The best shape of cluster for the Hubbard model on the simple cubic lattice at n = 1

Spin-½ electrons move on an infinite three-dimensional lattice. The bond vectors, in the lattice basis, are (1,0,0), (0,1,0), (0,0,1). Each site has six bonds.

  H = −Σ_bonds t T_ij + Σ_sites (U/2) q_i²,

with T_ij = Σ_σ (c†_iσ c_jσ + h.c.) and q_i = n_i − 1. Here t = 1 and U = 2. There is n = 1 electron per site, and e is the ground-state energy per site.

Which of these clusters of seven sites gives the highest lower bound on e? Sites are named by position, so 100 is the site at (1,0,0).
  (a) 010 011 012 021 100 101 110
  (b) 000 001 002 011 110 111 112
  (c) 010 011 012 101 111 121 211
  (d) 011 101 110 111 112 121 211
  (e) 000 001 002 010 100 110 111
  (f) 011 012 101 110 111 112 121
  (g) 001 002 010 011 101 102 111
  (h) 000 001 002 010 011 100 101
  (i) 000 001 010 011 100 101 110

Bounds are rounded outwards (lower ones down, upper ones up), and a tiny safety margin can shift even round values. Gaps come from the printed numbers.

Averaging a ground state over the lattice's symmetries keeps its energy and gives equivalent terms equal means. So if a cluster operator h has the same total coefficient, for each type of term, as one cell of H, then e = ⟨h⟩, which is at least the lowest level λ of h over all sectors of particle number and Sᶻ. Particle–hole symmetry makes a chemical potential unnecessary. A cluster's means refer to the lowest state of h, or to a mixture if there are several. A cell has three bonds, so with the sites numbered as listed, equal weights are:
cluster | bonds | shape | weight of a bond | of a site
(a) | 12 17 23 24 56 57 | tree | 1/2 | 1/7
(b) | 12 23 24 46 56 67 | tree | 1/2 | 1/7
(c) | 12 23 25 45 56 57 | tree | 1/2 | 1/7
(d) | 14 24 34 45 46 47 | star | 1/2 | 1/7
(e) | 12 14 15 23 46 56 67 | 4-ring, three dangling sites | 3/7 | 1/7
(f) | 12 15 26 35 45 56 57 | 4-ring, three dangling sites | 3/7 | 1/7
(g) | 12 14 15 26 34 47 56 57 | two 4-rings, one dangling site | 3/8 | 1/7
(h) | 12 14 16 23 25 27 45 67 | two 4-rings, one dangling site | 3/8 | 1/7
(i) | 12 13 15 24 26 34 37 56 57 | three 4-rings | 1/3 | 1/7

Upper bounds come from trial states. Uncorrelated sites, filled at random so as to minimize just the on-site terms, have energy 0. A Hartree–Fock state with no appreciable local spins and about equal densities on all sites gives e ≤ −1.5029. Separate rods holding 2/3 of the bonds, in matrix-product states of bond dimension 50, give e ≤ −1.1392. A gap is the distance from a lower bound to −1.5029, relative to the energy 1.5029 gained over the uncorrelated sites.

N lists the particle numbers in one optimal mixture, with uncertified probabilities.
cluster | equal weights | optimized weights | gap | N | seconds
(a) | −3.4247 | −3.0001 | 99.6% | 3 (0.006), 4 (0.022), 5 (0.045), 6 (0.083), 7 (0.659), 8 (0.100), 9 (0.045), 10 (0.032), 11 (0.006), others (0.002) | 2
(b) | −3.0595 | −2.9314 | 95% | 5 (0.040), 6 (0.205), 7 (0.506), 8 (0.206), 9 (0.040), others (0.003) | 1
(c) | −2.9519 | −2.5414 | 69% | 4 (0.02), 5 (0.12), 6 (0.46), 7 (0.16), 8 (0.09), 9 (0.12), 10 (0.02), others (0.01) | 2
(d) | −2.2528 | −2.0001 | 33% | 3 (0.009), 4 (0.055), 5 (0.120), 6 (0.160), 7 (0.309), 8 (0.160), 9 (0.120), 10 (0.055), 11 (0.009), others (0.003) | 1
(e) | −3.0192 | −2.5739 | 71% | 6 (0.118), 7 (0.796), 8 (0.083), others (0.003) | 3
(f) | −2.6082 | −2.2295 | 48% | 3 (0.006), 4 (0.040), 5 (0.148), 6 (0.081), 7 (0.448), 8 (0.081), 9 (0.148), 10 (0.040), 11 (0.006), others (0.002) | 2
(g) | −2.7679 | −2.5502 | 70% | 6 (0.064), 7 (0.873), 8 (0.063) | 2
(h) | −2.7849 | −2.5394 | 69% | 7 | 1
(i) | −2.6519 | −2.5409 | 69% | 7 | 0.8

Cluster (d) is best either way. More bonds do not settle it: (i) has 9, against 6 in (d). Reweighting helps (e) most, by 0.4453.

The weights of (a) round to
  h = −T_12 − 2(T_23 + T_24)/2 + q_2².
With 0, 1, 2, … electrons the lowest levels are about 1.00, −1.30, −3.000, −3.000, −3.000, −3.000, −3.000, −3.000, −3.000, −3.000, −3.000, −3.000, −3.000, −1.30, 1.00. The proved minimum gives e ≥ −3.0001.

The weights of (f) round to
  h = −1.2(T_15 + T_56)/2 − 1.8(T_35 + T_45 + T_57)/3 + q_5².
The levels are about 1.00, −0.93, −2.229, −2.229, −2.229, −2.229, −2.229, −2.229, −2.229, −2.229, −2.229, −2.229, −2.229, −0.93, 1.00. The proved minimum gives e ≥ −2.2295.

For (d), h is the sum over rows of the coefficient times the average of the operators.
operators | equal share | mean at equal shares (uncertified) | optimized coefficient, rounded
q_i², total 1:
  q_1², q_2², q_3², q_5², q_6², q_7² | 6/7 | 0.14 | 0
  q_4² | 1/7 | 0.48 | 1
The terms that leave no choice add −3(T_14 + T_24 + T_34 + T_45 + T_46 + T_47)/6.
The levels are about 1.00, −0.82, −2.000, −2.000, −2.000, −2.000, −2.000, −2.000, −2.000, −2.000, −2.000, −2.000, −2.000, −0.82, 1.00. The proved minimum gives e ≥ −2.0001. Equal weights let ⟨q_4²⟩ exceed ⟨q_1²⟩ by 0.34, and the optimum brings both to about 0.40.

The gap 0.4972 of (d) splits among the terms of H by the difference of their uncertified means:
term | coefficient per site | mean in the bound | in the best trial state | part of the gap
T_ij | −3 | 0.8000 | 0.6676 | 0.397
q_i² | 1 | 0.4000 | 0.5000 | 0.100

Two shapes can share H, each adding its own λ. Pairing (d) with (a), (b), (c), (e), (f), (g), (h) or (i) gains nothing at this precision.

Result: −2.0001 ≤ e ≤ −1.5029, a gap of 33%. The lower bound comes from cluster (d), as worked above.

With U set to zero, the optimized bounds become (a) −3.4642, (b) −3.3942, (c) −3.0001, (d) −2.4495, (e) −3.0001, (f) −2.6833, (g) −3.0001, (h) −3.0001 and (i) −3.0001, so the lead is unchanged.